Four spin-polarized electrons on Haldane's sphere at 2l = 15 with softened Coulomb repulsion in graphene's n = 1 level

N = 4 spin-polarized electrons share the 16 orbitals of one Landau level on a sphere, a finite shell with l = 15/2. That is the value 2l = 5 N − 5 of Laughlin's ν = 1/5 state. With n_m the number of pairs of angular momentum 2l − m (m odd), and Haldane's pseudopotentials V_m as coefficients,
H = 0.3253 n₁ + 0.2699 n₃ + 0.2366 n₅ + 0.2157 n₇ + 0.2024 n₉ + 0.194 n₁₁ + 0.1891 n₁₃ + 0.1871 n₁₅.
These are the rounded values for 1/√(r² + 4) (in units of e²/εℓ) in graphene's n = 1 level (equal parts of n = 0 and n = 1), with r the chord in magnetic lengths ℓ and radius √7. There is no neutralizing background. Bound the ground-state energy E.

After allowing for any numerical error, bounds are rounded outwards (lower ones down, upper ones up), and the certificate's constant down. Gaps come from the printed numbers.

The 8 numbers n_m ≥ 0 sum to 6. Spread evenly over the pair states they give 1.5163, the mean energy of all 1,820 states. The occupations 1000000001110000 of the L_z orbitals give E ≤ 1.3986. An unrestricted determinant (40 ms) gives E ≤ 1.3676. The best vector in 86 occupation states (10 ms) gives E ≤ 1.3419. Gaps to the best upper bound are given as shares of the 0.1744 gained below that mean.

Minimizing ⟨H⟩ over mean n_m, under conditions that every state obeys, bounds E from below. The rank-k density multipole has the square G_k = 4 + 2 Σ R_k(m) n_m ≥ 0, where the 6j symbol in R_k(m) = 16(−1)^m{15/2 15/2 15−m; 15/2 15/2 k} makes it a polynomial in x = (15 − m)(16 − m)/127.5 − 1: R₁ = x, R₂ = (255 x² + 2 x − 85)/168.
With G₁ alone, the minimum 1.3371 has n₅ = 39/19 and n₇ = 75/19, where R₁ ≈ −0.137, −0.435 and G₁ = 0. Dually, with rounded multipliers, every V_m ≥ 0.2462 + 0.0701 R₁, and Σ R_k n_m ≥ −2, so E ≥ 6·0.2462 − 2·0.0701 ≥ 1.3370.
Each row gives the bound, and the multipole that its minimum violates most, both from unrounded n_m.
conditions | E ≥ | gap | worst multipole | time
G_k, k ≤ 1 | 1.3371 | 2.8% | all ≥ 0 | <1 ms
Onsager's choice, subtracting the potential's own multipole expansion, gives 1.3122 (gap 17%).

A rounded certificate for the full linear program subtracts
0.035 G₁
from H, leaving the constant −0.14000 and pair energies ≥ 0.24617. So E ≥ 6·0.24617 − 0.14000 ≥ 1.3370. The best trial state's excess of 0.0049 over that sits, by unrounded values, in n₉ (46%), n₁₁ (23%), n₃ (18%) and n₁₃ (8%), with the other 5% in smaller terms. The unrounded certificate, which isn't printed, proves the stronger 1.3371.

For cubic O, O†O + OO† has no three-body part, so it constrains the n_m too. Its positivity for O = a†a†a† (T1: 18 blocks up to 3×3, 30 ms) leaves the bound as it is. Adding O = a†a†a (T2: 22 blocks up to 8×8, 50 ms) gives 1.3406 (gap 0.75%). In all, 1.3406 ≤ E ≤ 1.3419, with the lower bound from the run with T2, whose own certificate isn't printed.

The mean n_m at each optimum, and the structure factor from all the unrounded n_m (uncertified):
m | x | spread evenly | linear program | + T1, T2 | best trial
1 | 0.65 | 1.45 | 0 | 0.00 | 3×10⁻⁵
3 | 0.22 | 1.25 | 0 | 0.00 | 0.11
5 | −0.14 | 1.05 | 2.05 | 2.91 | 2.69
7 | −0.44 | 0.85 | 3.95 | 2.07 | 2.28
9 | −0.67 | 0.65 | 0 | 0.94 | 0.71
11 | −0.84 | 0.45 | 0 | 0.08 | 0.16
13 | −0.95 | 0.25 | 0 | 0.00 | 0.04
15 | −1.00 | 0.05 | 0 | 0.00 | 0.01
G_k/4 for k = 1, …, 12, linear program: 0, 0.07, 2.09, 1.04, 0.27, 1.33, 1.26, 0.67, 1.14, 1.26, 0.48, 0.11.
+ T1, T2: 0.00, 0.17, 1.86, 1.12, 0.59, 0.91, 1.15, 1.25, 1.02, 0.71, 0.56, 0.45.
Best trial: 0.00, 0.21, 1.81, 1.14, 0.57, 0.97, 1.17, 1.12, 1.02, 0.82, 0.53, 0.42.

Adding ⟨H⟩ ≤ 1.342 and extremizing each quantity proves that every ground state has ⟨n₁⟩ ≤ 0.06, ⟨n₃⟩ ≤ 0.27, 6.87 ≤ ⟨G₃⟩ ≤ 7.63 and G₁ ≤ 0.0350. As L(L + 1) = 63.75 G₁ and no level has L = 1, its angular momentum is L = 0, out of a possible 24.